A particle in a floor plan of eight rectangles

· A B C
D E F ·
G H · ·

The columns are 4, 2, 3 and 3 wide, and the rows, from the top, 3, 1 and 1 high. Bound the lowest eigenvalue λ of the continuum −∇² in the lettered region, with ψ = 0 on its walls. Where is the coarse lower bound's slack?

Bounds are rounded outwards (lower ones down, upper ones up). Gaps come from the printed bounds.

Enlarging the region lowers λ, so the enclosing 12×5 box gives λ ≥ π²(1/144 + 1/25) ≥ 0.4633. Rounding it into a disc of the same area 39 also lowers it (Faber–Krahn), so λ ≥ 2.4048²π/39 ≥ 0.4658. Along a wall-to-wall chord of length ℓ, the kinetic energy is at least π²/ℓ² per unit probability. Summed over the axis-parallel chords through a point, 1/ℓ² is 1/81 + 1/25 = 106/2025 in E; 1/64 + 1/25 = 89/1600 in A; 1/36 + 1/25 = 61/900 in H; 1/81 + 1/16 = 97/1296 in F; 1/64 + 1/16 = 5/64 in B; 1/64 + 1/9 = 73/576 in C; and no less in D and G. So λ ≥ 106π²/2025 ≥ 0.5166.

The inscribed 5×4 rectangle ABEF gives λ ≤ 41π²/400 ≤ 1.012. A better trial state mixes the normalized ground states of four rectangles, each extended by zero: u₁ on ABEF (5×4, level 1.012), u₂ on ABC (8×3, level 1.251), u₃ on DEGH (6×2, level 2.742) and u₄ on AEH (2×5, level 2.863). Where they overlap, (∫uᵢuⱼ, ∫∇uᵢ·∇uⱼ) is (0.679, 0.525) for u₁u₂; (0.0173, −0.0847) for u₁u₃; (0.423, 0.335) for u₁u₄; (0.175, 0.0966) for u₂u₄; (0.163, 0.110) for u₃u₄. These are rounded to the safe side, and ψ = 10u₁ + 4u₂ + u₃ + u₄ has ∫ψ² ≥ 182.852 and ∫|∇ψ|² ≤ 174.8198, so λ ≤ 0.9561.

Hersch's method gives each shared edge its own number p, and adds p∫ψ² over that edge to the energy on one side and −p∫ψ² on the other, which changes nothing in total. Each rectangle then separates into intervals with these Robin coefficients at their ends (∞ at walls), and λ is at least the lowest rectangle's level. The table gives each interval's two coefficients and its ground state, with rounded constants and coordinates measured within the rectangle, and adds up the exact levels, each rounded down.

rectangle | x ends: ground state | y ends: ground state | level ≥
A | (∞, −0.2): sin(0.632x) | (0.26, ∞): sin(0.650(3−y)) | 0.399 + 0.422 = 0.821
B | (0.2, 0.57): cos(0.444x − 0.42) | (0.8, ∞): sin(0.788(3−y)) | 0.197 + 0.620 = 0.817
C | (−0.57, ∞): sinh(0.522(3−x)) | (∞, ∞): sin(πy/3) | −0.273 + 1.096 = 0.823
D | (∞, −1.47): sinh(1.47x) | (0.27, ∞): sin(1.73(1−y)) | −2.161 + 2.978 = 0.817
E | (1.47, 0.03): sin(0.612x + 0.39) | (1.16, −0.26): sin(0.676y + 0.53) | 0.375 + 0.456 = 0.831
F | (−0.03, ∞): sin(0.504(3−x)) | (∞, −0.8): sin(0.759y) | 0.253 + 0.576 = 0.829
G | (∞, −1.03): sinh(1.03x) | (∞, −0.27): sin(1.38y) | −1.060 + 1.896 = 0.836
H | (1.03, ∞): sin(1.15(2−x)) | (∞, −1.16): sinh(0.704y) | 1.323 − 0.496 = 0.827

Hence λ ≥ 0.817, set by B and D. Subdividing tightens this. Each row below uses the optimal p on its grid for the lower bound, and Rayleigh–Ritz with piecewise biquadratic functions for the upper one. Graded parts grow as 1:3:5:… from both ends.

parts per side | numbers p | functions | lower | upper | gap/upper | time
1 | 9 | 19 | 0.820 | 0.885 | 7.3% | 10 ms
2 equal | 50 | 101 | 0.841 | 0.873 | 3.7% | 20 ms
4 equal | 228 | 457 | 0.853 | 0.869 | 1.8% | 40 ms
8 equal | 968 | 1937 | 0.8605 | 0.8673 | 0.78% | 0.1 s
8 graded | 968 | 1937 | 0.8634 | 0.8667 | 0.38% | 0.1 s
16 graded | 3984 | 7969 | 0.86557 | 0.86649 | 0.11% | 0.5 s

The certificate's 0.817 closes 86% of the gap between the chords' 0.5166 and the upper bound 0.86649.

With undivided rectangles, the best p makes all 8 levels equal, and their Lagrange multipliers act as probabilities. On the best trial state the 8 inequalities have a total slack of 0.86649 − 0.820 ≈ 0.046. The shares, uncertified, are:

rectangle | multiplier | trial probability | slack
B | 62.3% | 64.8% | 38.4%
A | 17.6% | 19.1% | 8.7%
C | 7.2% | 6.2% | 5.7%
F | 6.1% | 5.8% | 11.8%
E | 5.6% | 3.7% | 29.9%
H | 0.8% | 0.3% | 4.6%
D | 0.2% | 0.1% | 0.9%
G | 0.2% | <0.1% | <0.1%